Ground state of 19 particles with the inverse-cube repulsion 1/r³ on a sphere under gravity

19 identical classical particles lie on the sphere ρ² + z² = 1, each with the energy U = 2(1 + z) (ρ is the distance from the z axis). Each of the 171 pairs adds v = 1/r³, with r the straight-line distance. Enclose the lowest energy E₀ over all configurations.

Bounds are rounded outwards (lower ones down, upper ones up). Gaps come from the printed bounds.

The tangent in r² at r = 1.45 gives v ≥ 0.82004 − 0.23402r² (rounded outwards). All points lie in a ball of squared radius 1, so Σ_pairs r² ≤ 361, while U ≥ 0, and E₀ ≥ 55.7.

The best of 600 numerical descents (point group C2v), with its particles grouped by place on the meridian, and with distances and energies from the unrounded positions:
particles | ρ | z | azimuths φ (°) | nearest r | ΣU | Σv within
4 | 0.604 | 0.797 | 42 138 222 318 | 0.806 | 14.38 | 7.70
2 | 0.954 | 0.299 | 90 270 | 0.779 | 5.20 | 0.14
6 | 0.99 to 1 | 0.02 to 0.12 | 0 46 134 180 226 314 | 0.77 to 0.79 | 12.61 | 10.50
6 | 0.74 to 0.83 | −0.67 to −0.56 | 30 90 150 210 270 330 | 0.75 to 0.79 | 4.39 | 16.15
1 | 0 | −1 | – | 0.812 | 0 | 0
Pairs between rows add 7.26 (1 with 2), 14.98 (1 with 3), 5.05 (1 with 4), 0.59 (1 with 5), 10.61 (2 with 3), 5.86 (2 with 4), 0.48 (2 with 5), 24.97 (3 with 4), 1.98 (3 with 5), 9.91 (4 with 5). The total, verified and rounded up, gives E₀ ≤ 152.8.

Let K(x, x′) = Σ_m K_m(s, s′) cos m(φ − φ′), s being the place on the meridian. If each K_m is a positive semidefinite form in a few functions of s, then Σ_ij K, with i = j included, is a sum of squares. Subtracting it and sharing the one-body terms among the pairs gives E₀ ≥ 171 min [v − 2K(x, x′) + W(x) + W(x′)] with W = [U − K(x, x)]/18. With functions adapted to the trial configuration above, a semidefinite program picks K at sampled positions, and the minimum is then bounded rigorously on small cells that cover all positions. Its dual, the relaxed optimum, is a pair distribution that no configuration need have. The table gives its (uncertified) particle count and mean z in zones cut midway between the rows above. Gaps are relative to 19a|v′(a)| = 121, with a = 0.779 the median nearest distance.
functions for m = 0, 1, … | relaxed optimum | lower bound | gap | seconds
4 3 1 | 4.17 at 0.66, 1.12 at 0.45, 5.26 at −0.04, 6.13 at −0.51, 2.32 at −0.99 | 111.2 | 34% | 6.2
6 3 3 1 1 | 2.28 at 0.82, 5.48 at 0.42, 2.26 at −0.17, 7.36 at −0.53, 1.62 at −0.96 | 131.2 | 18% | 7.1
8 5 5 4 3 1 1 | 3.76 at 0.77, 3.25 at 0.38, 4.68 at −0.07, 6.21 at −0.6, 1.1 at −0.94 | 148.9 | 3.2% | 6.8
11 8 7 6 5 5 4 2 1 1 | 3.62 at 0.79, 3.53 at 0.38, 4.16 at −0.03, 6.8 at −0.58, 0.89 at −0.96 | 150.8 | 1.7% | 7.1
13 12 11 10 9 8 7 6 5 4 2 1 1 | 3.67 at 0.79, 3.34 at 0.39, 4.72 at −0.04, 6.37 at −0.6, 0.9 at −0.96 | 151.0 | 1.5% | 17

A harmonic costs nothing on a thin ring where its own sum vanishes. On the trial's first row of 6, the unrounded angles give Σ_ij cos m(φ − φ′) = 0, 3.24, 0, 3.92, 0, 6.77, 0, 35.04, 0, 1.01, 0, 3.31 for m = 1 to 12. Of the best kernel's gap of 1.8 (with shares from unrounded values), 40% is the trial's Σ_ij K, led by m = 2 (15%), m = 4 (10%), m = 0 (7%) and m = 6 (4%). Passing from sampled positions to whole cells loses 9%, and the rest is pairs above the minimum.

The number n of particles with z > cos(7π/16) ≈ 0.195 is 6 in the trial and 7.13 in the best kernel's relaxed optimum. Adding up the table's zones by their means would give 7.01, but the cut runs through a zone. Once n is fixed, pairs with two, one or no particles there can have separate minima. For n = 6 a new kernel gives 15 × 0.8833 + 78 × 0.8836 + 78 × 0.8836 ≥ 151.0. One more kernel is made for n = 0 to 5 together and one for n = 7 to 19 together (46 s in all), and each n takes the best bound from any kernel, the earlier ones included:
n | E, at least
0 | 152.0
1 | 151.9
2 | 151.7
3 | 151.5
4 | 151.3
5 | 151.1
6 to 7 | 151.0
8 to 19 | 151.1
No value of n is ruled out. In all, 151.0 ≤ E₀ ≤ 152.8, a gap of 1.5% against the tangent's 80%.